Is the CCSD density matrix that of any state? CH₃Al with Al–C at 2.4 Å, (4e, 5o)

The model geometry is C3v, with these bond lengths in Å: Al–C 2.00; each C–H 1.10. Angle: H1–C–H2 107°. From there Al–C is set to 2.4 Å, the pieces moving rigidly. H is the Coulomb Hamiltonian of 4 electrons in the 5 natural orbitals of a ¹A′ CASSCF/cc-pVDZ solution, with 9 inner orbitals (7 a′, 2 a″) kept full. This finite model is defined by its integrals in double precision, and its lower bounds say nothing about the continuum.

Orbitals (Cs labels; main atomic weights):
1 (a′): σ(Al–C); C 2p 49%, Al 3s 20%, Al 3p 18%
2 (a′): on Al; Al 3s 72%, Al 3p 21%
3 (a′), 4 (a″): Al 3p
5 (a′): σ*(Al–C); Al 3p 52%, C 2p 24%

The determinant Φ with occupations |22000⟩ lies at −281.4828 hartree. E is H's lowest singlet eigenvalue, in millihartree (mEh) from there, and −E will be called the correlation energy. Which positivity conditions do the CCSD moments break, and does that take the CCSD energy below E?

Energy bounds are rounded outwards (lower ones down, upper ones up), and the Hartree–Fock, MP2, CCSD and CCSD(T) energies towards E. The bounds' gaps, and the percentages that follow, come from the printed numbers, and are rounded up where marked ≤.

⟨H⟩ is linear in the one- and two-electron density matrices (the moments), so its minimum under conditions that every state obeys is a lower bound, here certified in interval arithmetic. The minimizing moments are called the optimum. With annihilators a, occupations n = a†a and their total N, ⟨B†B⟩ ≥ 0 for any linear combination B of monomials aa (D), a†a† (Q) or a†a (G). For aaa (T1) or a†aa (T2), the three-electron terms cancel in ⟨B†B + BB†⟩ ≥ 0. The moments are spin-invariant, and obey the sum rules ⟨X(N − 4)⟩ = ⟨XS_z⟩ = 0 for X = 1 or a†a.

Full CI (30 ¹A′ functions) gives a state Ψ with the leading weights |22000⟩ 0.921, |20200⟩ 0.029, |20020⟩ 0.029, |02002⟩ 0.014, |11002⟩ 0.0036, |20002⟩ 0.0011. Ψ proves E ≤ −48.551 and is numerically exact, so a lower bound's gap to that is its own slack. MP2, CCSD (iterated from the CISD amplitudes) and CCSD(T) are floating-point values for the same H, on the restricted Hartree–Fock solution that Φ relaxes to. Its HOMO–LUMO gap is 0.41 hartree. In mEh from Φ, it lies at −0.006, MP2 at −26.880, CCSD at −48.383 and CCSD(T) at −48.466.

The CCSD moments are symmetrized matrix elements between its left (Λ) and right states. They obey the sum rules and give its energy, but since the two states differ, squares need not be positive. Like the optima, they are uncertified. In this selection, n with no arrow counts both spins.
rounded mean of | Ψ | CCSD | DQG+T1+T2 | DQG
n₁ | 1.965 | 1.965 | 1.965 | 1.960
n₂ | 1.876 | 1.878 | 1.876 | 1.874
n₃, n₄ | 0.060 | 0.059 | 0.060 | 0.062
n₅ | 0.039 | 0.039 | 0.039 | 0.042
a†₃↑a†₃↓a₂↓a₂↑ | −0.165 | −0.164 | −0.165 | −0.166
a†₅↑a†₅↓a₁↓a₁↑ | −0.121 | −0.121 | −0.121 | −0.125
a†₅↑a†₅↓a₂↓a₂↑ | −0.032 | −0.032 | −0.032 | −0.048

An eigenvalue is the least value of a condition's mean square over B with coefficients of norm 1. For the CCSD moments:
condition | eigenvalue | its operator B
D | −0.00008 | 0.66 a₅↓a₅↑ − 0.51 a₃↓a₃↑ − 0.51 a₄↓a₄↑ − 0.16 a₂↓a₂↑ + …
Q | −0.00013 | 0.89 a†₁↑a†₁↓ − 0.31 a†₁↑a†₂↓ + 0.31 a†₁↓a†₂↑ + …
G | −0.00010 | 0.60 a†₁↑a₅↑ + 0.60 a†₁↓a₅↓ − 0.37 a†₂↑a₅↑ − 0.37 a†₂↓a₅↓ + …
T1 | −0.00006 | 0.61 a₄↑a₂↓a₁↑ − 0.61 a₄↑a₂↑a₁↓ − 0.47 a₄↑a₂↓a₂↑ − 0.13 a₄↑a₁↓a₁↑ − 0.11 a₄↑a₃↓a₃↑ + …
T2 | −0.00039 | 0.39 n₅↑a₁↑ + 0.39 n₅↓a₁↑ + 0.31 n₃↑a₂↑ + 0.31 n₃↓a₂↑ + 0.31 n₄↑a₂↑ + …

CCSD violates Q, for example on orbitals 1 [σ(Al–C)], 2 [on Al] and 5 [σ*(Al–C)]. Take B₁ = a†₅↑a†₅↓, B₂ = a†₂↑a†₂↓ and B₃ = a†₁↑a†₁↓.
rounded mean of | Ψ | CCSD
B₁†B₁ = (1−n₅↑)(1−n₅↓) = 1 − n₅↑ − n₅↓ + n₅↑n₅↓ | 0.98020 | 0.98042
B₂†B₂ = (1−n₂↑)(1−n₂↓) = 1 − n₂↑ − n₂↓ + n₂↑n₂↓ | 0.05959 | 0.05847
B₃†B₃ = (1−n₁↑)(1−n₁↓) = 1 − n₁↑ − n₁↓ + n₁↑n₁↓ | 0.01511 | 0.01485
B₁†B₂ = a₅↓a₅↑a†₂↑a†₂↓ = a†₂↑a†₂↓a₅↓a₅↑ | −0.03238 | −0.03239
B₁†B₃ = a₅↓a₅↑a†₁↑a†₁↓ = a†₁↑a†₁↓a₅↓a₅↑ | −0.12090 | −0.12070
B₂†B₃ = a₂↓a₂↑a†₁↑a†₁↓ = a†₁↑a†₁↓a₂↓a₂↑ | 0.00491 | 0.00572
For B = 3B₁ − B₂ + 24B₃, the last column gives ⟨B†B⟩ = 9×0.98042 + 0.05847 + 576×0.01485 + 6×0.03239 − 144×0.12070 − 48×0.00572 = −0.02517, against 0.13375 in Ψ.

CCSD violates G, for example on orbitals 1 [σ(Al–C)], 2 [on Al] and 5 [σ*(Al–C)]. Take B₁ = a†₅↓a₁↓, B₂ = a†₁↑a₅↑ and B₃ = a†₂↑a₅↑.
rounded mean of | Ψ | CCSD
B₁†B₁ = n₁↓(1−n₅↓) = n₁↓ − n₁↓n₅↓ | 0.97950 | 0.97955
B₂†B₂ = (1−n₁↑)n₅↑ = n₅↑ − n₁↑n₅↑ | 0.01681 | 0.01663
B₃†B₃ = (1−n₂↑)n₅↑ = n₅↑ − n₂↑n₅↑ | 0.00403 | 0.00295
B₁†B₂ = a†₁↓a₅↓a†₁↑a₅↑ = a†₁↑a†₁↓a₅↓a₅↑ | −0.12090 | −0.12070
B₁†B₃ = a†₁↓a₅↓a†₂↑a₅↑ = −a†₁↓a†₂↑a₅↓a₅↑ | −0.04134 | −0.04146
B₂†B₃ = −n₅↑a†₂↑a₁↑ | 0.00639 | 0.00663
For B = B₁ + 13B₂ − 15B₃, the last column gives ⟨B†B⟩ = 0.97955 + 169×0.01663 + 225×0.00295 − 26×0.12070 + 30×0.04146 − 390×0.00663 = −0.02633, against 0.33184 in Ψ.

CCSD violates T1, for example on orbitals 1 [σ(Al–C)], 2 [on Al] and 3, 4 [Al 3p]. Take B₁ = a₄↓a₄↑a₃↑, B₂ = a₃↑a₁↓a₁↑, B₃ = a₃↑a₂↓a₂↑ and B₄ = a₃↑a₂↓a₁↑ (braces are anticommutators).
rounded mean of | Ψ | CCSD
{B₁†, B₁} = n₃↑n₄↑n₄↓ + (1−n₃↑)(1−n₄↑)(1−n₄↓) = 1 − n₃↑ − n₄↑ − n₄↓ + n₃↑n₄↑ + n₃↑n₄↓ + n₄↑n₄↓ | 0.939978 | 0.940978
{B₂†, B₂} = n₁↑n₁↓n₃↑ + (1−n₁↑)(1−n₁↓)(1−n₃↑) | 0.043210 | 0.043497
{B₃†, B₃} = n₂↑n₂↓n₃↑ + (1−n₂↑)(1−n₂↓)(1−n₃↑) | 0.030369 | 0.029822
{B₄†, B₄} = n₁↑n₂↓n₃↑ + (1−n₁↑)(1−n₂↓)(1−n₃↑) | 0.003036 | 0.002643
{B₁†, B₂} = [n₃↑ + (1−n₃↑)]a†₄↑a†₄↓a₁↓a₁↑ = a†₄↑a†₄↓a₁↓a₁↑ | −0.003628 | −0.005058
{B₁†, B₃} = [n₃↑ + (1−n₃↑)]a†₄↑a†₄↓a₂↓a₂↑ = a†₄↑a†₄↓a₂↓a₂↑ | −0.165311 | −0.163950
{B₁†, B₄} = [n₃↑ + (1−n₃↑)]a†₄↑a†₄↓a₂↓a₁↑ = a†₄↑a†₄↓a₂↓a₁↑ | 0.018834 | 0.019910
{B₂†, B₃} = [n₃↑ + (1−n₃↑)]a†₁↑a†₁↓a₂↓a₂↑ = a†₁↑a†₁↓a₂↓a₂↑ | 0.004910 | 0.005720
{B₂†, B₄} = [n₁↑n₃↑ − (1−n₁↑)(1−n₃↑)]a†₁↓a₂↓ = −(1 − n₁↑ − n₃↑)a†₁↓a₂↓ | 0.008094 | 0.008528
{B₃†, B₄} = [n₂↓n₃↑ − (1−n₂↓)(1−n₃↑)]a†₂↑a₁↑ = −(1 − n₂↓ − n₃↑)a†₂↑a₁↑ | −0.001674 | −0.001894
For B = 3B₁ + 2B₂ + 15B₃ − 18B₄, the last column gives ⟨B†B + BB†⟩ = 9×0.940978 + 4×0.043497 + 225×0.029822 + 324×0.002643 − 12×0.005058 − 90×0.163950 − 108×0.019910 + 60×0.005720 − 72×0.008528 + 540×0.001894 = −0.005460, against 0.109525 in Ψ.

The lower bounds L are:
conditions | L | gap over −E | seconds
DQ | −63.667 | 31% | 0.04
DQG | −49.571 | 2.1% | 0.08
DQG+T1 | −48.692 | 0.29% | 0.1
DQG+T1+T2 | −48.553 | ≤ 0.0042% | 0.3
Each comes with an identity ⟨H⟩ − L = a sum of squares, which holds for any moments that obey the sum rules. Split by condition, the certificates found give, in mEh:
certificate | moments | D | Q | G | T1 | T2 | rounding | ⟨H⟩ − L
DQ | Ψ | 8.737 | 6.378 | – | – | – | 0.001 | 15.116
DQ | CCSD | 8.829 | 6.454 | – | – | – | 0.001 | 15.284
DQG | Ψ | 0.386 | 0.186 | 0.447 | – | – | 0.001 | 1.020
DQG | CCSD | 0.403 | 0.327 | 0.457 | – | – | 0.001 | 1.188
DQG+T1 | Ψ | 0.034 | 0.025 | 0.027 | 0.054 | – | 0.001 | 0.141
DQG+T1 | CCSD | 0.038 | 0.130 | 0.057 | 0.084 | – | 0.000 | 0.309
DQG+T1+T2 | Ψ | 0.000 | 0.000 | 0.000 | 0.000 | 0.000 | 0.002 | 0.002
DQG+T1+T2 | CCSD | 0.024 | 0.000 | 0.005 | 0.001 | 0.140 | 0.000 | 0.170

CCSD is at least 0.168 mEh above E (about 0.35% of −E), although no state has its moments. CCSD(T) is at least 0.085 mEh above E (about 0.18% of −E). MP2 is at least 21.671 mEh above E (about 45% of −E).